The hyperfine ground state of a trapped electron with 66 nuclei

A spin 1/2, S₁, has H = Σ A S₁·I (model values, MHz) with 6 × ²³Na (I = 3/2, A = 50), 6 × ²³Na (I = 3/2, A = 30), 6 × ¹⁹F (I = 1/2, A = 24), 8 × ³⁵Cl (I = 3/2, A = 20), 8 × ¹⁹F (I = 1/2, A = 12), 8 × ³⁹K (I = 3/2, A = 5), 12 × ³⁹K (I = 3/2, A = 3) and 12 × ³⁵Cl (I = 3/2, A = 1). Bound the lowest energy E₀.

Bounds are rounded outwards (lower ones down, upper ones up), term by term in the sums for δ. Errors come from the printed bounds.

E₀ is at least the sum of the minima of H's parts, and for spins a ≤ b a dot product lies between −a(b+1) and ab. Nucleus by nucleus, E₀ ≥ −6×50×(1/2)×(3/2 + 1) − 6×30×(1/2)×(3/2 + 1) − 6×24×(1/2)×(1/2 + 1) − 8×20×(1/2)×(3/2 + 1) − 8×12×(1/2)×(1/2 + 1) − 8×5×(1/2)×(3/2 + 1) − 12×3×(1/2)×(3/2 + 1) − 12×1×(1/2)×(3/2 + 1) = −1090.

Call the groups' total spins S₂ to S₉. A star of bonds has no sign problem, so by Perron–Frobenius the ground state has each at its largest size, K = 6×3/2 = 9 for S₂, 6×3/2 = 9 for S₃, 6×1/2 = 3 for S₄, 8×3/2 = 12 for S₅, 8×1/2 = 4 for S₆, 8×3/2 = 12 for S₇, 12×3/2 = 18 for S₈ and 12×3/2 = 18 for S₉. Lieb–Mattis gives its total spin, S = |9 + 9 + 3 + 12 + 4 + 12 + 18 + 18 − 1/2| = 169/2. The collinear state gives E₀ ≤ −(1/2)×(50×9 + 30×9 + 24×3 + 20×12 + 12×4 + 5×12 + 3×18 + 1×18) = −606, and group by group E₀ ≥ −50×(1/2)×(9 + 1) − 30×(1/2)×(9 + 1) − 24×(1/2)×(3 + 1) − 20×(1/2)×(12 + 1) − 12×(1/2)×(4 + 1) − 5×(1/2)×(12 + 1) − 3×(1/2)×(18 + 1) − 1×(1/2)×(18 + 1) = −678.5.

Slice the couplings into nested layers, each with one coupling to a sum of spins S(…):
  20 S₁·S₂ ≥ −20×(1/2)×(9 + 1) = −100
  6 S₁·S(2,3) ≥ −6×(1/2)×(18 + 1) = −57
  4 S₁·S(2,3,4) ≥ −4×(1/2)×(21 + 1) = −44
  8 S₁·S(2,3,4,5) ≥ −8×(1/2)×(33 + 1) = −136
  7 S₁·S(2…6) ≥ −7×(1/2)×(37 + 1) = −133
  2 S₁·S(2…7) ≥ −2×(1/2)×(49 + 1) = −50
  2 S₁·S(2…8) ≥ −2×(1/2)×(67 + 1) = −68
  S₁·S(2…9) ≥ −1×(1/2)×(85 + 1) = −43
So E₀ ≥ −631.

For spin 1/2 and A > 0 the ground state has every group up and the central spin down, mixed with single flip-flops. Its energy is −ΣAK/2 − δ, where the secular equation reads δ = Σ A²K/(2ΣAK + 2δ − A). Here 2ΣAK = 2424 and A²K = 50²×9 = 22500, 30²×9 = 8100, 24²×3 = 1728, 20²×12 = 4800, 12²×4 = 576, 5²×12 = 300, 3²×18 = 162, 1²×18 = 18. The right side falls with δ, so upper and lower bounds alternate, starting from half the largest A:
  δ ≤ 25 gives δ ≥ 22500/2424 + 8100/2444 + 1728/2450 + 4800/2454 + 576/2462 + 300/2469 + 162/2471 + 18/2473 ≥ 9.28 + 3.31 + 0.7 + 1.95 + 0.23 + 0.12 + 0.06 + 0.007 = 15.657
  δ ≥ 15.657 gives δ ≤ 22500/2405.314 + 8100/2425.314 + 1728/2431.314 + 4800/2435.314 + 576/2443.314 + 300/2450.314 + 162/2452.314 + 18/2454.314 ≤ 9.36 + 3.34 + 0.72 + 1.98 + 0.24 + 0.13 + 0.07 + 0.008 = 15.848
  δ ≤ 15.848 gives δ ≥ 22500/2405.696 + 8100/2425.696 + 1728/2431.696 + 4800/2435.696 + 576/2443.696 + 300/2450.696 + 162/2452.696 + 18/2454.696 ≥ 9.352 + 3.339 + 0.71 + 1.97 + 0.235 + 0.122 + 0.066 + 0.007 = 15.801
  δ ≥ 15.801 gives δ ≤ 22500/2405.602 + 8100/2425.602 + 1728/2431.602 + 4800/2435.602 + 576/2443.602 + 300/2450.602 + 162/2452.602 + 18/2454.602 ≤ 9.354 + 3.34 + 0.711 + 1.971 + 0.236 + 0.123 + 0.067 + 0.008 = 15.81
So E₀ ≥ −(2424/4 + 15.81) = −621.81, and E₀ ≤ −621.801.

From above, couple spins of sizes a and b to c (a ⊗ b → c), step by step. In a coupled state Sᵢ acts as gᵢS(X) (projection theorem), with g = 1 at first. Joining X to Y adds the energy G times the product S(X)·S(Y), where G = Σ A gᵢgⱼ over the bonds between them:
  Align S(2,3,4,5) to 33: g = 1/11 for spin 3, 3/11 for spin 9 and 4/11 for spin 12.
  Align S(6,7,8,9) to 52: g = 1/13 for spin 4, 3/13 for spin 12 and 9/26 for spin 18.
  S₁ with S(2,3,4,5), 1/2 ⊗ 33 → 65/2: product (1088.75 − 0.75 − 1122)/2 = −17, G = 50×(3/11) + 30×(3/11) + 24×(1/11) + 20×(4/11) = 344/11, energy −5848/11; g scales by (0.75 − 17)/1088.75 = −1/67 and 68/67.
  S(1…5) with S(6,7,8,9), 65/2 ⊗ 52 → 169/2: product (7224.75 − 1088.75 − 2756)/2 = 1690, G = 12×(−1/67)×(1/13) + 5×(−1/67)×(3/13) + 3×(−1/67)×(9/26) + 1×(−1/67)×(9/26) = −45/871, energy −5850/67.
So E₀ ≤ −5848/11 − 5850/67 < −618.94, with S = 169/2.

Diagonalizing 9 states certifies −621.8055 ≤ E₀ ≤ −621.8054 MHz. Measured from the upper end, and relative to the 15.8054 that it gains below the collinear state, the errors are 2962% for nuclei, 359% for groups, 58% for layers, 0.029% for δ's lower bound on E₀ and 18% for the coupled state. At total Sᶻ = 169/2, ⟨Sᶻ⟩ ≈ −0.487 for S₁, 8.992 for S₂, 8.997 for S₃, 2.999 for S₄, 11.998 for S₅, 4.000 for S₆, 12.000 for S₇, 18.000 for S₈ and 18.000 for S₉, which add up to it apart from rounding.